Six protons and six neutrons in the 0f7/2 shell with a repulsion in J = 6 pairs alone: bounds on the lowest T = 0 level

Six protons and six neutrons occupy one j = 7/2 orbit, a finite basis of 16 states. In MeV,
H = n₆,
where n_J counts the pairs of angular momentum J = 0, …, 7 (isospin 1 for even J, 0 for odd). The lowest level thus has as few J = 6 pairs as its quantum numbers permit. Bound E, the lowest of the 30 levels with isospin T = 0 and any total spin I.

After allowing for any numerical error, bounds are rounded outwards (lower ones down, upper ones up). The percentage comes from the printed numbers.

⟨H⟩ depends only on the mean n_J ≥ 0, so minimizing it under any conditions that every state obeys bounds E from below. There are 12·11/2 = 66 pairs, so E ≥ 66·0 = 0. Written as a sum over pairs, T² fixes Y = n₀ + n₂ + n₄ + n₆ at T(T + 1)/2 + 3·12·10/8 = 45. These sum rules still give 0.000, at n₀ = 45 and n₁ = 21.

The square of the rank-k multipole operator (k = 1, …, 7) can't be negative. Recoupled into pairs, it is G_k = 12 + 2 Σ R_k(J) n_J ≥ 0, with R_k(J) = −8(−1)^J{7/2 7/2 J; 7/2 7/2 k} (a 6j symbol). The isovector one (k ≥ 1) is G′_k = 36 + 2 (Σ_(J even) − 3 Σ_(J odd)) R_k(J) n_J ≥ 0. The four holes form pairs too. In a channel of w = 2J + 1 (singlet) or 3(2J + 1) (triplet) states, reordering the operators counts h_J = n_J + w(1 − 2·12/16) ≥ 0 of them, so n₀ ≥ 3/2, n₁ ≥ 3/2, n₂ ≥ 15/2, n₃ ≥ 7/2, n₄ ≥ 27/2, n₅ ≥ 11/2, n₆ ≥ 39/2 and n₇ ≥ 15/2. The SO(5) quasi-spin Casimir gives n₀ = [(12 − v)(10 − v)/4 + t(t + 1)]/8 at seniority v and reduced isospin t. State counting allows (v, t) = (0, 0), (2, 1) and (4, 0), with n₀ = 15/4, 11/4 and 3/2, so n₀ ≤ 15/4.

Of these 23 inequalities the minimum violates 13. Each step imposes the violated one that raises the bound most. Only the closest runners-up are named.
1. Imposing n₆ ≥ 39/2 gives E ≥ 19.5000, at n₀ = 51/2, n₁ = 21 and n₆ = 39/2. In its place, n₂ ≥ 15/2 would give no gain, n₃ ≥ 7/2 would give no gain and n₄ ≥ 27/2 would give no gain.
2. Imposing n₂ ≥ 15/2 gains nothing, but moves the minimum to n₀ = 18, n₁ = 21, n₂ = 15/2 and n₆ = 39/2.
3. Imposing n₃ ≥ 7/2 gains nothing, but moves the minimum to n₀ = 18, n₁ = 35/2, n₂ = 15/2, n₃ = 7/2 and n₆ = 39/2.
4. Imposing n₄ ≥ 27/2 gains nothing, but moves the minimum to n₀ = 9/2, n₁ = 35/2, n₂ = 15/2, n₃ = 7/2, n₄ = 27/2 and n₆ = 39/2.
5. Imposing n₅ ≥ 11/2 gains nothing, but moves the minimum to n₀ = 9/2, n₁ = 12, n₂ = 15/2, n₃ = 7/2, n₄ = 27/2, n₅ = 11/2 and n₆ = 39/2.
6. Imposing n₇ ≥ 15/2 gains nothing, but moves the minimum to n₀ = 9/2, n₁ = 9/2, n₂ = 15/2, n₃ = 7/2, n₄ = 27/2, n₅ = 11/2, n₆ = 39/2 and n₇ = 15/2.
7. G₁ = 12 − (126 n₀ + 118 n₁ + 102 n₂ + 78 n₃ + 46 n₄ + 6 n₅ − 42 n₆ − 98 n₇)/63 is −7.62 there. Imposing G₁ ≥ 0 gains nothing, but moves the minimum to n₀ = 9/2, n₁ = 3/14, n₂ = 15/2, n₃ = 7/2, n₄ = 27/2, n₅ = 137/14, n₆ = 39/2 and n₇ = 15/2.
8. Imposing n₁ ≥ 3/2 gains nothing, but moves the minimum to n₀ = 27/10, n₁ = 3/2, n₂ = 15/2, n₃ = 7/2, n₄ = 153/10, n₅ = 17/2, n₆ = 39/2 and n₇ = 15/2.
Now all 23 hold, and n₄ ≥ 27/2 and n₅ ≥ 11/2 are no longer tight. The linear program's multipliers give a certificate, in which no term after the first is negative in this sector. Using Σ n_J = 66,
H = 19.5 + h₆ ≥ 19.5.
Leaving out one group at a time, the linear program falls to 16.029 without the hole pairs, and can spare seniority, the G′_k, the even-rank G_k or the odd-rank G_k.

Trial states in this sector bound E from above. The one of seniority 0, with n_J ≈ 3.75, 1.75, 7.64, 4.08, 13.75, 6.42, 19.86, 8.75, gives E ≤ 19.862. The best T = 0 vector in 72 determinants (50 ms), with n_J ≈ 1.85, 1.72, 8.07, 4.14, 15.58, 6.65, 19.50, 8.48, gives E ≤ 19.5001. Before rounding, the best vector is within 10⁻⁶ MeV of the linear program (2 ms), so 19.5000 ≤ E ≤ 19.5001 MeV. The sum rules alone fell short by 1400% of the 1.3928 MeV of binding below 20.8929, the mean energy of all T = 0 states.

With six protons, other numbers of neutrons and the least isospin that each allows, the lower bound and the upper one are:
neutrons | levels | linear program | E ≤
4 | 124 | 9.75 | 11.29
5 | 82 | 14.62 | 14.74
6 | 30 | 19.50 | 19.51
7 | 16 | 24.37 | 24.38
8 | 4 | 29.25 | 29.26
The second difference E(5) + E(7) − 2E(6) is therefore between −0.03 and 0.12 MeV. Its sign is left open.